Sums of squares for the gap of a 6-state chain with a matrix-product ground state

On an infinite chain with the states |0⟩, |1⟩, |2⟩, |3⟩, |4⟩, |5⟩, Ω has amplitudes ⋯A(s₁)A(s₂)⋯, where
A(0) = [[0,0,0], [0,0,0], [2,0,0]]
A(1) = [[0,0,0], [0,0,2], [0,0,0]]
A(2) = [[1,0,0], [0,1,0], [0,0,0]]
A(3) = [[0,0,0], [2,0,0], [0,1,0]]
A(4) = [[0,0,1], [0,0,0], [0,0,0]]
A(5) = [[0,1,0], [0,0,1], [0,0,0]]
In H = Σhᵢ, each h projects 2 adjacent sites on the kernel of their density matrix in Ω. Bound the bulk gap Δ.

All bounds are rounded outwards (lower ones down, upper ones up). The percentage width comes from the printed bounds, as does the percentage after “at least”, which is rounded down.

The entries of A(s₁)A(s₂) give the 2-site states that occur in Ω:
(1,1): |22⟩ + 2|40⟩ + 2|53⟩
(1,2): |25⟩ + |43⟩ + |52⟩
(1,3): |24⟩ + 2|51⟩ + |55⟩
(2,1): 4|10⟩ + 2|23⟩ + 2|32⟩ + 2|50⟩
(2,2): 2|13⟩ + |22⟩ + 2|35⟩ + |53⟩
(2,3): 2|21⟩ + |25⟩ + 2|34⟩
(3,1): 2|02⟩ + 2|33⟩
(3,2): 2|05⟩ + |32⟩
(3,3): 2|04⟩ + 2|31⟩ + |35⟩
They span 9 of 36 dimensions. Products of length 2 span all 3×3 matrices and 3 sites have exactly 9 zero-energy states. So on any longer stretch those differ only by their end indices, and Ω is the infinite chain's only one. The range of h, split into the parts P that it does not mix, is the orthogonal complement, spanned by these orthogonal vectors (squared norms in brackets):
P₁: φ₁ = |00⟩ (1); φ₂ = |01⟩ (1); φ₃ = |03⟩ (1); φ₄ = |11⟩ (1); φ₅ = |12⟩ (1); φ₆ = |14⟩ (1); φ₇ = |15⟩ (1); φ₈ = |20⟩ (1); φ₉ = |30⟩ (1); φ₁₀ = |41⟩ (1); φ₁₁ = |42⟩ (1); φ₁₂ = |44⟩ (1); φ₁₃ = |45⟩ (1); φ₁₄ = |54⟩ (1)
P₂: φ₁₅ = |02⟩ − |33⟩ (2)
P₃: φ₁₆ = |04⟩ − |31⟩ (2); φ₁₇ = |13⟩ − 2|22⟩ + |40⟩ (6); φ₁₈ = |13⟩ + 2|22⟩ + 3|40⟩ − 4|53⟩ (30); φ₁₉ = 15|04⟩ + 48|13⟩ + 16|22⟩ + 15|31⟩ − 60|35⟩ − 16|40⟩ + 8|53⟩ (6930)
P₄: φ₂₀ = |23⟩ − |50⟩ (2); φ₂₁ = |10⟩ − |23⟩ − |50⟩ (3); φ₂₂ = 3|05⟩ + 2|10⟩ + |23⟩ − 6|32⟩ + |50⟩ (51)
P₅: φ₂₃ = |21⟩ − |34⟩ (2); φ₂₄ = |43⟩ − |52⟩ (2); φ₂₅ = |21⟩ − 4|25⟩ + |34⟩ + 2|43⟩ + 2|52⟩ (26)
P₆: φ₂₆ = |24⟩ − |55⟩ (2); φ₂₇ = |24⟩ − |51⟩ + |55⟩ (3)

The transfer map E(X) = ΣA(s)XA(s)ᵀ is [[1,1,1], [4,1,5], [4,1,0]] on X₁₁,X₂₂,X₃₃, [[1,1], [2,0]] on X₁₂,X₂₃ (likewise transposed) and 0 on X₁₃ (likewise transposed). From (x + 1)²x²(x − 2)²(x − 5)(x² + 3x + 3) = 0 its top eigenvalue is λ = 5, with left eigenvector L = diag(5, 2, 3) and right R = diag(3, 8, 4). The next in modulus is 2, so the correlation length is 1.09.

Upper bound. Superpose, with phases zˣ = e^(ikx), the states in which site x has B in place of A, where B(0) = 3e₂₁ + 2e₃₂, B(1) = 0, B(2) = e₁₂, B(3) = 4e₂₂, B(4) = 0, B(5) = 0 in matrix units eᵢⱼ. A term of H feels only the copies with B under it, and each φ with N ≠ 0 contributes:
φ | N = ⟨φ|BA + zAB⟩ | tr(N†LNR)/‖φ‖²
φ₂ | 4e₃₃ | 192
φ₃ | 4e₃₁ | 144
φ₈ | 3ze₂₁ | 54
φ₉ | 3ze₃₁ | 81
φ₁₅ | −5e₂₁ + (2−2z)e₃₂ | 171 − 96 cos k
φ₁₆ | −5e₂₃ | 100
φ₁₇ | −2e₁₂ | 80/3
φ₁₈ | (2−8z)e₁₂ | 272/3 − (128/3) cos k
φ₁₉ | (16+16z)e₁₂ − 75e₂₃ | 6548/693 + (2048/693) cos k
φ₂₀ | (2−3z)e₁₁ + 2ze₂₂ | 259/2 − 90 cos k
φ₂₁ | (−2−3z)e₁₁ − 2ze₂₂ | 259/3 + 60 cos k
φ₂₂ | (2+3z)e₁₁ + (−15+2z)e₂₂ + 6e₃₃ | 4291/51 − (260/17) cos k
φ₂₃ | 2e₁₃ | 40
φ₂₅ | −2e₁₃ | 40/13
The sum 1211.8 − 181.01 cos k, over λ²tr(LR) = 1075, is the energy per site: 0.9589 at k = 0. Copies 0,1,2,3 sites apart overlap by 446/215, 264/1075, 0.356, 0.0909, and the Fourier sum of all overlaps is the squared norm per site, 776/215. So Δ ≤ 0.266. The single mode Σₓe^(ikx)(Oₓ − ⟨O⟩)Ω with O = |0⟩⟨0| and k = π gives 0.642. Optimizing B on 1, 2 sites (45, 270 parameters, 0.3 s) gives Δ ≤ 0.263, 0.243 at k = 0.

Lower bounds. Let εₘ be the least nonzero level of m consecutive terms with open ends. Terms more than 1 apart commute, so their products are ≥ 0, and ‖h‖ ≤ 1. Squaring the block and adding its translates, as Knabe did, then gives Δ ≥ (mεₘ − 1)/(m − 1), which no length below makes positive. More flexibly, a semidefinite program makes Σᵢⱼhᵢhⱼ/(m − |i − j|) − γΣhᵢ/m + Y⊗1 − 1⊗Y ≥ 0 on the block, where Y acts on the excited states of m − 1 terms, within each class of strings that they connect. Over all translates Y cancels and only distant products are missing, so H² ≥ γH and Δ ≥ γ.
m | largest matrix | εₘ ≥ | unknowns in Y | γ | seconds
2 | 35 | 0.2658 | 40 | fails (≈ −0.18) | 0.1
3 | 173 | 0.2763 | 2064 | 0.195 | 9

What mattered at m = 3. Each version of that inequality is limited by a worst block state (uncertified), whose products at distance 0, 1, … add up to about the best γ, in units of its energy. With Y = 0 it has 15, 52, 33% of its energy on successive terms, whereas Y forces equal shares.
version | % of its energy in the leading parts of h | products by distance | γ
Y = 0 | P₄: 35, P₃: 27, P₅: 15, P₁: 14, the rest: 9 | 1.000, −1.074, 0.035 | none
no products beyond distance 1 | P₃: 48, P₄: 29, P₅: 15, P₁: 5, the rest: 3 | 1.000, −1.044 | none
full | P₃: 42, P₄: 29, P₅: 16, P₁: 8, the rest: 5 | 1.000, −0.864, 0.060 | 0.195
The best trial state puts 44, 6, 17, 26, 7, <1% of its energy in P₁, P₂, P₃, P₄, P₅, P₆.

So 0.195 ≤ Δ ≤ 0.243, a width of 20% of the upper bound. The level ε₃ exceeds Δ by at least 13%. A ring of 5 sites has gap 0.236 (uncertified).